N-representability conditions beyond T1 and T2: two C–N π bonds and one N–H σ bond of protonated hydrogen cyanide with its N–H4 bond stretched to 1.15 Å

Protonated hydrogen cyanide (CH₂N⁺, SMILES C#[NH+]), with its N–H4 bond stretched from 1.02 to 1.15 Å. It lies along z. Bond lengths in Å: C–N 1.13. We keep 6 electrons in 6 atom-centred combinations of RHF/def2-SVP orbitals, and freeze the other 8. They are 1 = sp(N→H4), 2 = s(H4), 3 = px(C), 4 = px(N), 5 = py(C), 6 = py(N).

H = Σ h_pq E_pq + ½ Σ (pq|rs)(E_pq E_rs − δ_qr E_ps), where E_pq = a_p†a_q + b_p†b_q, and a and b annihilate up and down electrons. Our bounds are for this finite model, defined by these rounded integrals, with h_pq = h_qp, (pq|rs) = (qp|rs) = (rs|pq) and all others zero. All energies are in millihartree.
h11 = −3858, h22 = −2430, h33 = −2549, h44 = −3548, h55 = −2549, h66 = −3548, h12 = −320, h34 = −172, h56 = −172
(11|11) = 926, (11|22) = 500, (11|33) = 337, (11|44) = 720, (11|55) = 337, (11|66) = 720, (22|22) = 777, (22|33) = 214, (22|44) = 383, (22|55) = 214, (22|66) = 383, (33|33) = 647, (33|44) = 387, (33|55) = 579, (33|66) = 376, (44|44) = 757, (44|55) = 376, (44|66) = 679, (55|55) = 647, (55|66) = 387, (66|66) = 757
(12|12) = 14, (13|13) = 5, (14|14) = 85, (15|15) = 5, (16|16) = 85, (24|24) = 4, (26|26) = 4, (34|34) = 7, (35|35) = 34, (36|36) = 1, (45|45) = 1, (46|46) = 39, (56|56) = 7
(11|12) = −6, (11|34) = −22, (11|56) = −22, (22|12) = 17, (22|34) = −7, (22|56) = −7, (33|12) = −2, (33|34) = −1, (33|56) = −2, (44|12) = −15, (44|34) = −8, (44|56) = −7, (55|12) = −2, (55|34) = −2, (55|56) = −1, (66|12) = −15, (66|34) = −7, (66|56) = −8
(12|34) = 1, (12|56) = 1, (13|14) = −12, (14|23) = 1, (15|16) = −12, (16|25) = 1, (34|56) = 5, (35|46) = 5, (36|45) = 1

We want a narrow window on the energy E of the lowest singlet. What should we reach for if even the three-index conditions T1 and T2 aren't enough? The variational 2-RDM (two-electron reduced density matrix) lower bound, or bootstrap, is a semidefinite program. Its unknowns are the one- and two-body moments (expectation values), and it minimizes ⟨H⟩ under conditions that the true state meets. The moments that it finds, the minimizer, need not be those of any state. They can be taken real, and averaged over spin rotations and the changes of orbitals' signs that leave H unchanged. We start with the sum rules ⟨N⟩ = 6, ⟨E_pq N⟩ = 6⟨E_pq⟩ and ⟨S²⟩ = 0, and with ⟨O†O⟩ ≥ 0 for every O that removes two electrons (the P condition), adds two (Q) or moves one (G). Once we have added the three-index conditions, we set a target for the gap. At each step we try several further conditions, and keep the cheapest that meets the target, or else the cheapest that gains at least three quarters as much as the best.

For orbital 1, say, α1 = a1†a1, β1 = b1†b1, α1′ = 1 − α1, n1 = E11, q1 = n1 − 1, S1 is its spin, and s1 projects on single occupation. A configuration lists the number of electrons in each orbital. The upper bound comes from a trial state, here the lowest singlet eigenvector, at −13337.568. Its main configurations, with their weights rounded down, are 201111 16.6%, 111111 15.9%, 110211 10.6%, 111102 10.6%, 200211 8.8%, 201102 8.8%. Numbers are computed in floating point unless they are called proved. Proved bounds are rounded outwards. Unproved energies and gains can be off by 1 in their last digit, as we round them so that they add up. Working uses the printed numbers, an expectation value given without working uses the unrounded moments, and a 0 may be a small number rounded.

P, Q and G give −13344.312, which leaves a gap of 6.744. We show a few of the moments, rounded, in units of 10⁻⁵. We mostly pick ones that differ a lot from the trial state's, or that a test below depends on.
moment | meaning | trial state | minimizer
s2 | s(H4) singly occupied | 48597 | 49808
q1q2 | excess electrons in sp(N→H4) times excess electrons in s(H4) | −51289 | −50218
S1·S2 | spin correlation of sp(N→H4) and s(H4) | −36170 | −37316
S1·S3 | spin correlation of sp(N→H4) and px(C) | −1820 | −2164
S1·S4 | spin correlation of sp(N→H4) and px(N) | 1681 | 2171
S1·S6 | spin correlation of sp(N→H4) and py(N) | 1681 | 2171
E31E41 | electrons from sp(N→H4) to px(C) and from sp(N→H4) to px(N) | 1017 | 2614
Against the trial state, the minimizer changes the terms of H that move no electrons by −12.27. Among the others, it saves most on moving two electrons from sp(N→H4) to px(C) and px(N) (−0.38), then two electrons from sp(N→H4) to py(C) and py(N) (−0.38), then two electrons from px(C) and py(C) to px(N) and py(N) (−0.28).

Erdahl's T1 condition is ⟨O†O + OO†⟩ ≥ 0 for any sum O of products of three annihilators. The three-body terms cancel. T2 is like T1, but for products of a creator followed by two annihilators. The negative eigenvalues of the whole T1 matrix, over spin orbitals, add up to −9771 in those units, with most weight on products of the orbitals 124 (5%), 126 (5%), 123 (5%) and 125 (5%). Those of T2 add up to −47721, led by 1†12 (3%), 2†12 (3%), 4†12 (3%) and 6†12 (3%).

To find the numbered tests, we scan thousands of simple inequalities at the minimizer, and pick a few that it breaks, favouring short ones with a large estimated gain.

(1) X = α1 + α2 + β2 − 1 takes integer values, so X(X − 1) ≥ 0.
⟨½X(X − 1)⟩ = ⟨1 − α1 − α2 − β2 + α1α2 + α1β2 + α2β2⟩ = 100000 − 70430 − 29567 − 29567 + 5 + 24883 + 4663 = −13, which is impossible. The trial state gives 57.

(2) This tests the spins and occupations of sp(N→H4), s(H4) and px(C) with the T2 operators u = b1†a1a2, v = b3†a2a3 and w = b5†a2a5, writing (u,v) for ⟨u†v + vu†⟩.
(u,u) = ⟨α1β1′α2 + α1′β1α2′⟩ = ⟨β1 − α1β1 + α1α2 − β1α2⟩ = 70430 − 45561 + 5 − 24883 = −9, which is already impossible
(v,v) = ⟨α2α3β3′ + α2′α3′β3⟩ = ⟨β3 + α2α3 − α2β3 − α3β3⟩ = 39018 + 11774 − 10336 − 9283 = 31173
(w,w) = ⟨α2α5β5′ + α2′α5′β5⟩ = ⟨β5 + α2α5 − α2β5 − α5β5⟩ = 39018 + 11774 − 10336 − 9283 = 31173
(u,v) = ⟨a1†b3†b1a3⟩ = 1442
(u,w) = ⟨a1†b5†b1a5⟩ = 1442
(v,w) = ⟨−a3†b5†b3a5⟩ = 1708
For O = 20u − v − w, (O,O) = 400(−9) + 31173 + 31173 − 40(1442) − 40(1442) + 2(1708) = −53198, which is impossible. The trial state gives 41018.

T2′ extends T2 by letting each of its two squares add its own single annihilators, on any of the same orbitals, to O.
Adding all of T1, which costs 2695, leaves 2.714. Adding all of T2′ as well, which costs 30201, leaves 0.821.

Step 1. Together they give −13338.389, which leaves a gap of 0.821. We set a target of 0.05. The unit is now 10⁻⁴.
moment | meaning | trial state | minimizer
q3q6 | excess electrons in px(C) times excess electrons in py(N) | 504 | 535
S3·S6 | spin correlation of px(C) and py(N) | −253 | −261
S4·S5 | spin correlation of px(N) and py(C) | −253 | −261
E41² | a pair from sp(N→H4) to px(N) | −85 | −87
E43E65 | electrons from px(C) to px(N) and from py(C) to py(N) | 6773 | 6720
Against the trial state, the minimizer changes the terms of H that move no electrons by −2.62. Among the others, it saves most on moving two electrons from px(C) and py(C) to px(N) and py(N) (−0.05), then a pair from sp(N→H4) to px(N) (−0.02), then a pair from sp(N→H4) to py(N) (−0.02).

We can ask that a few orbitals have a positive reduced density matrix, with only the electron numbers and spins that the other orbitals can complete. Its higher moments are new unknowns, shared with any other condition on those orbitals. Three-positivity is ⟨O†O⟩ ≥ 0 for every O with terms of degree one and three, with the three-body moments as new unknowns.
A condition's cost is its number of Lagrange multipliers: one for an equation or inequality, and r(r + 1)/2 for each spin block with r rows, which makes 2034 for P, Q and G. Its least eigenvalue is that of its matrix at the current minimizer, in the moments' units, with a row for each distinct product of operators. Its gain is the rise in the bound when we add it and solve again. A density matrix has a row for each allowed state. Higher moments are chosen to make the least eigenvalue as large as possible, even where kept conditions share them.
To search for good orbitals for a type and size of condition, we find its least eigenvalue on up to 20 sets, and try those where it is lowest.
condition | cost | least eigenvalue | gain
density matrix of {1,2,4} | 105 | 0.03 | 0.000
density matrix of {1,3,4,5} | 860 | −0.17 | 0.361
density matrix of {2,3,4,5} | 860 | −0.17 | 0.353
density matrix of {2,3,5,6} | 860 | −0.17 | 0.353
density matrices of all triples | 2100 | 0.03 | 0.000
three-positivity on {1,3,5,6} | 5732 | −3.9 | 0.288
three-positivity on {1,3,4,5,6} | 21330 | −8.1 | 0.687
three-positivity on {2,3,4,5,6} | 21330 | −8.1 | 0.682
We keep three-positivity on {1,3,4,5,6}, and the gap falls to 0.134.

Step 2. The unit is now 10⁻⁵.
moment | meaning | trial state | minimizer
S1·S3 | spin correlation of sp(N→H4) and px(C) | −1820 | −1839
S2·S4 | spin correlation of s(H4) and px(N) | −1820 | −1840
S2·S6 | spin correlation of s(H4) and py(N) | −1820 | −1840
E41² | a pair from sp(N→H4) to px(N) | −846 | −878
E61² | a pair from sp(N→H4) to py(N) | −846 | −878

The Brillouin conditions are ⟨[H, E_pq]⟩ = 0, which holds in any eigenstate.
condition | cost | least eigenvalue | gain
Brillouin conditions | 15 | – | 0.000
density matrix of {1,2,6} | 105 | 0.50 | 0.000
density matrix of {1,2,3,5} | 860 | −0.24 | 0.051
density matrix of {1,2,4,5} | 860 | −0.21 | 0.043
density matrix of {1,2,4,6} | 860 | −0.25 | 0.069
three-positivity on {1,2,4,6} | 5732 | −5.2 | 0.042
three-positivity on {1,2,3,4,6} | 21330 | −9.3 | 0.072
three-positivity on {1,2,4,5,6} | 21330 | −9.3 | 0.072
three-positivity on {2,3,4,5,6} | 21330 | 0.03 | 0.001
The last addition has cut the gain of three-positivity on {2,3,4,5,6} from 0.682 to 0.001. We keep the density matrix of {1,2,4,6}, and the gap falls to 0.065.

Step 3.
moment | meaning | trial state | minimizer
S1·S3 | spin correlation of sp(N→H4) and px(C) | −1820 | −1832
S1·S5 | spin correlation of sp(N→H4) and py(C) | −1820 | −1832
S2·S4 | spin correlation of s(H4) and px(N) | −1820 | −1832
E41² | a pair from sp(N→H4) to px(N) | −846 | −852
E61² | a pair from sp(N→H4) to py(N) | −846 | −852

condition | cost | least eigenvalue | gain
density matrix of {1,2,5} | 105 | 0.40 | 0.000
density matrix of {1,2,3,4} | 860 | −0.04 | 0.008
density matrix of {1,2,5,6} | 860 | −0.04 | 0.008
density matrix of {1,3,5,6} | 860 | −0.04 | 0.031
three-positivity on {3,4,5,6} | 5732 | 0.09 | 0.000
three-positivity on {1,2,3,4,6} | 21330 | −2.1 | 0.013
three-positivity on {1,2,4,5,6} | 21330 | −2.1 | 0.013
We keep the density matrix of {1,3,5,6}, and the gap falls to 0.034.

These three additions cost 23050, and meet the target. Leaving out each addition in turn would lose 0.386, 0.059 and 0.031. With our additions but without T2′, the gap would be 0.047.

For the conditions that we kept, the Lagrange multipliers write H as a constant plus terms with nonnegative expectation values (a sum-of-squares certificate, too long to print). Rounding them and the trial state, checking in exact arithmetic and rounding the result outwards proves −13337.603 ≤ E ≤ −13337.568.
Evaluating the certificate in the trial state shows where the remaining gap is, rounded so as to add up: 0.006 in all of T2′, 0.024 in three-positivity on {1,3,4,5,6}, 0.002 in the density matrix of {1,2,4,6} and 0.002 in the density matrix of {1,3,5,6}. The other conditions have under 0.001 each.